Beyond T2 with three-electron density matrices: dialane (Al₂H₆) with Al1–H3 and Al1–H4 and Al2–H5 and Al2–H6 at 2.3 Å, (8e, 8o)

The model geometry is D2h, with these bond lengths in Å: Al1–H1, Al1–H2, Al2–H1, Al2–H2 1.74; Al1–H3, Al1–H4, Al2–H5, Al2–H6 1.58. Angles: Al2–H1–Al1 97°, H3–Al1–H1 109°. Dihedrals: Al2–H1–Al1–H2 0°, H3–Al1–H1–Al2 about 108°. From there Al1–H3, Al1–H4, Al2–H5 and Al2–H6 are set to 2.3 Å, the pieces moving rigidly. H is the Coulomb Hamiltonian of 8 electrons in the 8 natural orbitals of a ¹Ag CASSCF/cc-pVDZ solution, with 12 inner orbitals (4 ag, 1 b₂g, 1 b₃g, 3 b₁u, 2 b₂u, 1 b₃u) kept full. This finite model is defined by its integrals in double precision, and its lower bounds say nothing about the continuum.

Orbitals (D2h labels; main atomic weights):
1 (b₁u): σ(Al–H); Al 3s 45%, H3/H4/H5/H6 1s 40%
2 (ag): σ(Al–H); H3/H4/H5/H6 1s 54%, Al 3s 29%
3 (b₃u): σ(Al–H); H3/H4/H5/H6 1s 57%, Al 3p 42%
4 (b₂g): σ(Al–H); H3/H4/H5/H6 1s 65%, Al 3p 34%
5 (b₁u): σ*(Al–H); H3/H4/H5/H6 1s 59%, Al 3s 36%
6 (ag): σ*(Al–H); H3/H4/H5/H6 1s 46%, Al 3s 34%
7 (b₃u): σ*(Al–H); Al 3p 54%, H3/H4/H5/H6 1s 43%
8 (b₂g): σ*(Al–H); Al 3p 63%, H3/H4/H5/H6 1s 34%

The determinant Φ with occupations |22220000⟩ lies at −487.0373 hartree. E is H's lowest singlet eigenvalue, in millihartree (mEh) from there, and −E will be called the correlation energy. How much of the gap that the two-electron conditions leave do the four three-electron conditions close, and which of them matter?

Energy bounds are rounded outwards (lower ones down, upper ones up). The gaps and percentages that follow come from the printed numbers, except the last sentence's shares, which are rounded to add up to 100%.

⟨H⟩ is linear in the one- and two-electron density matrices (the moments), so its minimum under conditions that every state obeys is a lower bound, here certified in interval arithmetic. The minimizing moments are called the optimum. With annihilators a, occupations n = a†a and their total N, ⟨B†B⟩ ≥ 0 for any linear combination B of monomials aa (D), a†a† (Q) or a†a (G). For aaa (T1) or a†aa (T2), the three-electron terms cancel in ⟨B†B + BB†⟩ ≥ 0. The moments are spin-invariant, and obey the sum rules ⟨X(N − 8)⟩ = ⟨XS_z⟩ = 0 for X = 1 or a†a.

Full CI (468 ¹Ag functions) gives a state Ψ with the leading weights |22220000⟩ 0.803, |22111100⟩ 0.028, |21211010⟩ 0.015, |22202000⟩ 0.013, |11221100⟩ 0.013, |21120110⟩ 0.010. Ψ proves E ≤ −126.2925 and is numerically exact, so a lower bound's gap to that is its own slack. With two-electron moments alone:
conditions | E ≥ | gap | gap over −E | seconds
DQG | −129.53 | 3.2375 | 2.6% | 0.2
DQG+T1 | −127.223 | 0.9305 | 0.74% | 0.7
DQG+T1+T2 | −126.3686 | 0.0761 | 0.060% | 2.5

T1 and T2 each ask only that a sum of two squares be positive. With three-electron moments as further unknowns, each square can be held positive alone: ⟨B†B⟩ ≥ 0 for B of type aaa (D3) and a†a†a† (Q3), which add up to T1, and a†aa (E3) and a†a†a (F3), which add up to T2. The sum rules, now also with X = a†a†aa, tie the 56 electron triples to the 28 pairs. The unknowns grow from 316 to 4,348, and the new conditions are matrices of these sizes, by spatial symmetry.
operators | ag | b₂g | b₁u | b₃u
D3, Q3, spin 1/2 | 42 | 42 | 42 | 42
D3, Q3, spin 3/2 | 14 | 14 | 14 | 14
E3, F3, spin 1/2 | 128 | 128 | 128 | 128
E3, F3, spin 3/2 | 56 | 56 | 56 | 56

Each line below adds some of them to DQG+T1+T2. An eigenvalue is the least value of a condition's mean square over B with coefficients of norm 1, and the last column has those below −10⁻⁵ of the conditions left out, at the optimum found. That optimum is uncertified. Its three-electron moments do not enter ⟨H⟩ and need not be unique, so one violated inequality can sometimes be mended at no cost, even where the whole condition cannot.
added | E ≥ | gap over −E | share of the DQG+T1+T2 gap closed | seconds | eigenvalues
D3 and Q3 | −126.3684 | 0.060% | 0.3% | 98 | E3 −0.0056, F3 −0.0060
E3 | −126.3321 | 0.031% | 48% | 108 | D3 −0.00003, Q3 −0.00088, F3 −0.0012
F3 | −126.3294 | 0.029% | 52% | 105 | D3 −0.00079, Q3 −0.00003, E3 −0.00094
E3 and F3 | −126.3047 | 0.0097% | 84% | 136 | –
all four | −126.3045 | 0.0095% | 84% | 140 | –

With D3 and Q3, the optimum violates F3, for example on orbitals 1, 2, 3, 4 [σ(Al–H)]. Take B₁ = a†₃↑a†₄↑a₁↓, B₂ = a†₂↑a†₃↑a₃↓ and B₃ = a†₁↑a†₃↑a₄↓.
rounded mean of | Ψ | optimum
B₁†B₁ = n₁↓(1−n₃↑)(1−n₄↑) = n₁↓ − n₁↓n₃↑ − n₁↓n₄↑ + n₁↓n₃↑n₄↑ | 0.00253 | 0.00225
B₂†B₂ = (1−n₂↑)(1−n₃↑)n₃↓ | 0.00121 | 0.00063
B₃†B₃ = (1−n₁↑)(1−n₃↑)n₄↓ | 0.00102 | 0.00039
B₁†B₂ = (1−n₃↑)a†₁↓a†₂↑a₄↑a₃↓ | 0.00080 | 0.00078
B₁†B₃ = (1−n₃↑)a†₁↑a†₁↓a₄↓a₄↑ | 0.00075 | 0.00071
B₂†B₃ = −(1−n₃↑)a†₁↑a†₃↓a₄↓a₂↑ | −0.00042 | −0.00048
For B = B₁ − 2B₂ − 2B₃, the last column gives ⟨B†B⟩ = 0.00225 + 4×0.00063 + 4×0.00039 − 4×0.00078 − 4×0.00071 − 8×0.00048 = −0.00347, against 0.00189 in Ψ. T2 lets this pass, because the optimum's ⟨BB†⟩ is about 0.088, which makes up for it. Imposing this 3×3 block alone gains next to nothing.

The optima can be compared with Ψ. In this selection, n with no arrow counts both spins, and S is an orbital's spin.
rounded mean of | Ψ | all four | DQG+T1+T2 | DQG
n₁ | 1.923 | 1.923 | 1.923 | 1.920
n₂ | 1.907 | 1.907 | 1.907 | 1.902
n₃ | 1.882 | 1.882 | 1.881 | 1.881
n₄ | 1.865 | 1.865 | 1.864 | 1.855
n₅ | 0.161 | 0.161 | 0.162 | 0.177
n₆ | 0.123 | 0.123 | 0.123 | 0.122
n₇ | 0.080 | 0.080 | 0.080 | 0.081
n₈ | 0.060 | 0.060 | 0.059 | 0.061
a†₅↑a†₅↓a₄↓a₄↑ | −0.111 | −0.111 | −0.112 | −0.140
a†₅↑a†₅↓a₃↓a₃↑ | −0.089 | −0.089 | −0.089 | −0.086
a†₆↑a†₆↓a₄↓a₄↑ | −0.074 | −0.074 | −0.073 | −0.058
S₅·S₆ | −0.032 | −0.032 | −0.032 | −0.037
S₃·S₄ | −0.027 | −0.028 | −0.028 | −0.034

So −126.3045 ≤ E ≤ −126.2925. The three-electron conditions divide the gap by about 0.0761/0.0120 = 6.3, for 56 times the run time. What is left is the sum of the certificate's squares in Ψ. In the one found, before rounding, F3 holds 50%, E3 holds 46% and the others 4%.